Replacing the long-range repulsion in a 12-dot piece of the triangular lattice by a short-range lower bound

The dots, with one orbital each, lie on a triangular grid:

   1
 2   3   4   5   6
       7   8       9
            10  11
              12

The 17 nearest-neighbour bonds are 1–2–3–4–5–6, 7–8, 10–11–12, 1–3, 3–7, 4–7, 4–8, 5–8, 6–9, 8–10, 9–11 and 10–12. The Hamiltonian is H = −t Σ hᵢⱼ + U Σ nᵢ↑nᵢ↓ + Σ Vᵢⱼnᵢnⱼ, where hᵢⱼ = Σσ (c†ᵢσ cⱼσ + h.c.) hops along a bond. Here t = 1 and U = 6, so energies are in units of t. The last sum has each pair of dots once. At r spacings apart, Vᵢⱼ is 3/r rounded to 0.01.

E₀ is the lowest energy of this finite extended Hubbard model with four electrons. How much of the repulsion can a short-range model keep, while staying below it as an operator?

Bounds are rounded outwards (lower ones down, upper ones up), and the uniform repulsion W is rounded down. Errors come from the printed numbers.

Up to one-body terms the repulsion is ½Σᵢⱼ Vᵢⱼnᵢnⱼ, with Vᵢᵢ = U. Some of its rows are:
dot 1: 6.00, 3.00, 3.00, 1.73, 1.13, 0.83, 1.50, 1.13, 0.69, 0.83, 0.69, 0.65
dot 2: 3.00, 6.00, 3.00, 1.50, 1.00, 0.75, 1.73, 1.13, 0.65, 0.87, 0.69, 0.69
dot 3: 3.00, 3.00, 6.00, 3.00, 1.50, 1.00, 3.00, 1.73, 0.83, 1.13, 0.87, 0.83
dot 4: 1.73, 1.50, 3.00, 6.00, 3.00, 1.50, 3.00, 3.00, 1.13, 1.50, 1.13, 1.00
dot 5: 1.13, 1.00, 1.50, 3.00, 6.00, 3.00, 1.73, 3.00, 1.73, 1.73, 1.50, 1.13
dot 6: 0.83, 0.75, 1.00, 1.50, 3.00, 6.00, 1.13, 1.73, 3.00, 1.50, 1.73, 1.13

Put xᵢ = nᵢ − ρᵢ, with ρ = (0.39, 0.41, 0.38, 0.33, 0.19, 0.35, 0.28, 0.21, 0.39, 0.26, 0.37, 0.44) rounded from the density of H's numerical ground state, so that Σxᵢ = 0; all eigenvalues below are on such neutral vectors. If V − W is positive semidefinite on them, dropping ½x·(V − W)x can only lower the energy. This is Onsager's argument, and it leaves the repulsion W and a one-body potential. The simpler model's ground state, tried in the full H, also gives an upper bound. A uniform on-site W can be as large as V's least eigenvalue, 1.861, whose charge pattern is (0.06, 0.02, −0.22, 0.01, 0.38, −0.31, 0.30, −0.57, 0.26, 0.40, −0.26, −0.08). With W = 1.86, the dropped term's mean in H's numerical ground state is spread over V's eigenvectors as follows.

eigenvalue v | ⟨x²⟩ along it | ½(v − 1.86)⟨x²⟩
1.861 | 0.2718 | 0.0001
1.995 | 0.3281 | 0.022
2.326 | 0.3430 | 0.080
2.524 | 0.3191 | 0.106
2.913 | 0.3594 | 0.189
3.204 | 0.3413 | 0.229
3.530 | 0.2780 | 0.232
4.169 | 0.2389 | 0.276
6.645 | 0.1297 | 0.310
7.371 | 0.1186 | 0.327
10.906 | 0.0490 | 0.222

A small semidefinite program then chooses, for each of three ranges, a W that is positive semidefinite on neutral vectors and makes that mean nearly least, and V − W ⪰ 0 is checked exactly after rounding. The longest-ranged W is not shown. The table has each entry where some W isn't 0.

dot or pair | V | W on-site | W up to one bond
1 | 6.00 | 2.86 | 4.52
2 | 6.00 | 2.81 | 4.39
3 | 6.00 | 1.83 | 4.43
4 | 6.00 | 2.08 | 3.44
5 | 6.00 | 1.29 | 3.71
6 | 6.00 | 2.18 | 3.88
7 | 6.00 | 2.43 | 3.52
8 | 6.00 | 1.08 | 3.17
9 | 6.00 | 1.94 | 3.78
10 | 6.00 | 2.25 | 3.83
11 | 6.00 | 2.00 | 3.87
12 | 6.00 | 2.83 | 4.46
1–2 | 3.00 | 0 | 1.64
1–3 | 3.00 | 0 | 1.67
2–3 | 3.00 | 0 | 1.67
3–4 | 3.00 | 0 | 1.08
3–7 | 3.00 | 0 | 1.23
4–5 | 3.00 | 0 | 0.94
4–7 | 3.00 | 0 | 0.90
4–8 | 3.00 | 0 | 0.77
5–6 | 3.00 | 0 | 1.13
5–8 | 3.00 | 0 | 0.83
6–9 | 3.00 | 0 | 1.07
7–8 | 3.00 | 0 | 0.89
8–10 | 3.00 | 0 | 0.93
9–11 | 3.00 | 0 | 0.99
10–11 | 3.00 | 0 | 1.12
10–12 | 3.00 | 0 | 1.38
11–12 | 3.00 | 0 | 1.28

Each interacting model's energy is certified by Cholesky factorization in every spin sector, in about 2.1 s. The best determinant found, which breaks spin symmetry with |n↑ − n↓| up to 0.47, gives −0.801, which is 0.349 above the last row's upper bound. Errors are measured from that bound, as shares of this correlation energy.

W | largest eigenvalue of V − W | dropped term's mean in H's state | Σ⟨nᵢ↑nᵢ↓⟩ in the simpler model | E₀ ≥ | E₀ ≤ | lower bound's error
none (Hartree) | 10.91 | 4.576 | 0.35 | −6.459 | 0.074 | 1521%
uniform on-site | 9.05 | 1.993 | 0.20 | −3.477 | −0.677 | 667%
on-site | 8.60 | 1.552 | 0.18 | −3.052 | −0.654 | 545%
up to one bond | 3.86 | 0.453 | 0.10 | −1.631 | −1.117 | 138%
up to two bonds | 0.95 | 0.130 | 0.09 | −1.285 | −1.147 | 39%
all of V | 0.00 | 0.000 | 0.09 | −1.151 | −1.150 | –

Cutting V off in the fluctuations x, while keeping the one-body potential, isn't safe. Taking U alone or U and the bonds' Vᵢⱼ as W leaves least eigenvalues of −4.14 and −4.73 in V − W, and gives energies of about 2.407 and −0.926, both above E₀.